Classical Heisenberg spins on the NbO net, with J₁, J₂, J₄ and J₄′

The infinite NbO net consists of the integer points (x, y, z) with one or two odd coordinates, with metric R² = x² + y² + z². Each site has a classical unit vector S in three dimensions, and H = Σ J Sᵢ·Sⱼ, counting each pair once, with couplings labelled by symmetry class.

class | R² | example | pairs per site
1 | 1 | (1,0,0) to (1,1,0) | 2
2 | 2 | (1,0,0) to (0,1,0) | 4
4 | 4 | (0,1,0) to (2,1,0), a site at its midpoint | 2
4′ | 4 | (−1,0,0) to (1,0,0), no site at its midpoint | 1

Bound the ground-state energy per site, E₀, for (J₁, J₂, J₄, J₄′) = (−12, 4, 1, 3), (−5, 2, −4, 2), (10, 2, 7, −2) and (4, 2, 2, 1).

Decimal bounds are rounded outwards (lower ones down, upper ones up). The field that saturates the spins is rounded up, and gaps come from the printed bounds.

The Luttinger–Tisza method relaxes |S| = 1 on every site to ⟨|S|²⟩ = 1 on average. The energy is then a quadratic form in Fourier modes, so E₀ ≥ min λ(k), where λ is the lowest eigenvalue of Λ = ½ Σ J e^(ik·r), summed over the separations r from one sublattice to another. Here k·r = ux + vy + wz, and the sublattices are those of (0,0,1), (0,1,0) and (1,0,0). The nonzero upper entries are
Λ₁₁ = J₄(cos 2u + cos 2v) + J₄′ cos 2w
Λ₁₂ = J₁ cos u + 2J₂ cos v cos w
Λ₁₃ = J₁ cos v + 2J₂ cos u cos w
Λ₂₂ = J₄(cos 2u + cos 2w) + J₄′ cos 2v
Λ₂₃ = J₁ cos w + 2J₂ cos u cos v
Λ₃₃ = J₄(cos 2v + cos 2w) + J₄′ cos 2u

Symmetric points of the zone, with some exact eigenvalues, are:
k₁ = (0°, 0°, 0°): 2J₄ + J₄′ − J₁ − 2J₂ (×2), 2J₁ + 4J₂ + 2J₄ + J₄′
k₂ = (180°, 0°, 0°): J₁ − 2J₂ + 2J₄ + J₄′ (×2), 4J₂ + 2J₄ + J₄′ − 2J₁
k₃ = (90°, 90°, 0°): −J₁ − J₄′, J₄′ − 2J₄, J₁ − J₄′
k₄ = (90°, 90°, 90°): −2J₄ − J₄′ (×3)

For (−12, 4, 1, 3), in terms of each class's mean C = ⟨Sᵢ·Sⱼ⟩, the energy per site is E = −24C₁ + 16C₂ + 2C₄ + 3C₄′ ≥ −45. A squared sum of the spins a, b, c, … of a cluster is never negative, and averaging it over the cluster's symmetry images constrains these means. Brackets give the classes of its pairs. Elaborate squares can do better than simple ones, but are listed only where they match the best bound from λ.
On the 5-site cluster a (1,−1,0), b (−1,0,0), c (1,0,0), d (0,1,0), e (1,1,0) [ac, ce, de in class 1; bd, cd in 2; ae in 4; bc in 4′; ab, ad, be in a further class 5, with R² = 5], ⟨|a + b + c + d − 2e|²⟩ = 8 − 6C₁ + 4C₂ − 4C₄ + 2C₄′, so L₁ = 4 − 3C₁ + 2C₂ − 2C₄ + C₄′ ≥ 0.
On the centred square a (1,0,0), b (0,1,0), c (1,1,0), d (2,1,0), e (1,2,0) [ac, bc, cd, ce in 1; ab, ad, be, de in 2; ae, bd in 4], ⟨|a + b − 2c + d + e|²⟩ = 8 − 16C₁ + 8C₂ + 4C₄, so L₂ = 2 − 4C₁ + 2C₂ + C₄ ≥ 0.
On the regular octahedron a (0,0,−1), b (0,−1,0), c (−1,0,0), d (1,0,0), e (0,1,0), f (0,0,1) [ab, ac, ad, ae, bc, bd, bf, ce, cf, de, df, ef in 2; af, be, cd in 4′], ⟨|a + b + c + d + e + f|²⟩ = 6 + 24C₂ + 6C₄′, so L₃ = 1 + 4C₂ + C₄′ ≥ 0. So E + 189/11 = (16/11)L₁ + (54/11)L₂ + (9/11)L₃ + (8/11)(1 + C₄′) ≥ 0.
In floating point, λ = −3, −15, −15, −5 at the symmetric points. The least found is −15.3837, at k = (135.5°, 0°, 0°). A grid of N steps along each reciprocal period misses at most B(2π/N)²/8, where B sums bounds on Λ's second derivatives in those phases. With B = 39, the grids N = 8, 64, 8192 (refined only where needed, in interval arithmetic) have the least λ = −15.3836, −15.3836, −15.3837, and so prove E₀ ≥ −18.4, −15.431, −15.3838, in 1 s. The eigenvector there would need |S|² = (0.49, 0.49, 2.02) on the sublattices.
Coplanar spins at azimuth k·r + φ on the site at r (one φ for each sublattice), with k = (180°, 0°, 0°), φ = (0°, 120°, 60°), all at polar angle 90° (as whenever none is given), have C = (1/2, −1/2, 1, 1) and E = −15. So −15.3838 ≤ E₀ ≤ −15. Relative to the size of the upper bound, the gaps were 200% (bonds), 15% (squares) and 2.6% (Luttinger–Tisza). The lower bound used only ⟨|S|²⟩ = 1, so it holds for every mode. The uniform mode has eigenvalue −3, so at magnetization M, E ≥ −15.3838 + 12.3838M², and a field h ≥ 24.77, which adds −hM, saturates the spins.

For (−5, 2, −4, 2), E = −10C₁ + 8C₂ − 8C₄ + 2C₄′ ≥ −28.
On the sites of L₁, ⟨|a + b + c + 2d − 3e|²⟩ = 16 − 16C₁ + 8C₂ − 6C₄ + 2C₄′, so L₄ = 8 − 8C₁ + 4C₂ − 3C₄ + C₄′ ≥ 0. So E + 15 = (3/4)L₃ + (5/4)L₄ + (17/4)(1 − C₄) ≥ 0.
Here λ = −8, −15, −7, 6 at the symmetric points. The least found is −15, at k₂.
Coplanar spins with k = (180°, 0°, 0°), φ = (0°, −120°, −60°) have C = (1/2, −1/2, 1, 1) and E = −15. So E₀ = −15. The gaps were 87% (bonds) and 0 (squares).

For (10, 2, 7, −2), E = 20C₁ + 8C₂ + 14C₄ − 2C₄′ ≥ −44.
On (0,1,0), (1,1,0), (2,1,0) [ab, bc in 1; ac in 4], L₅ = ⟨|a + b + c|²⟩ = 3 + 4C₁ + 2C₄ ≥ 0.
On the sites of L₂, L₆ = ⟨|a + b + c + d + e|²⟩ = 5 + 8C₁ + 8C₂ + 4C₄ ≥ 0.
On the square a (1,0,0), b (0,1,0), c (2,1,0), d (1,2,0) [ab, ac, bd, cd in 2; ad, bc in 4], ⟨|a − b − c + d|²⟩ = 4 − 8C₂ + 4C₄, so L₇ = 1 − 2C₂ + C₄ ≥ 0. So E + 19 = L₅ + 2L₆ + 4L₇ + 2(1 − C₄′) ≥ 0.
Here λ = −2, 0, −16, −12 at the symmetric points. The least found is −16, at k₃. With B = 63, the grids N = 8, 64, 8192 each have the least λ = −16, and so prove E₀ ≥ −20.9, −16.076, −16.0001, in 0.7 s.
Coplanar spins with k = (108.2°, 71.8°, −71.8°), φ = (0°, 0°, 180°) have C = (−0.3123349, 0.0975531, −0.8048938, −0.8048938) and E ≤ −15.1249. Coplanar spins with periods (1,1,1), (−1,3,−1), (−1,−1,3), pointing along [−1,0,0] at (1,0,0), (0,1,1), (2,0,1), (0,2,1); [0,0,−1] at (0,1,0), (1,0,1); [1,0,0] at (0,0,1), (1,1,0), (1,2,0), (1,0,2); [0,0,1] at (2,1,0), (0,1,2), have C = (0, 0, −1, 1) and E = −16. So −16.0001 ≤ E₀ ≤ −16. The gaps were 175% (bonds), 19% (squares) and 0.00063% (Luttinger–Tisza, all from the grid and rounding).

For (4, 2, 2, 1), E = 8C₁ + 8C₂ + 4C₄ + C₄′ ≥ −21. Better, E + 6 = L₆ + (1 + C₄′) ≥ 0.
Here λ = −3, 5, −5, −5 at the symmetric points. The least found is −6, at k = (90°, 90°, 60°). The eigenvector there would need |S|² = (0, 3/2, 3/2) on the sublattices.
Coplanar spins with k = (77.2°, 102.8°, 77.2°), φ = (0°, 180°, 0°) have C = (−0.221548, 0.049084, −0.901833, −0.901833) and E ≤ −5.8888. So −6 ≤ E₀ ≤ −5.8888. The gaps were 257% (bonds) and 1.9% (squares).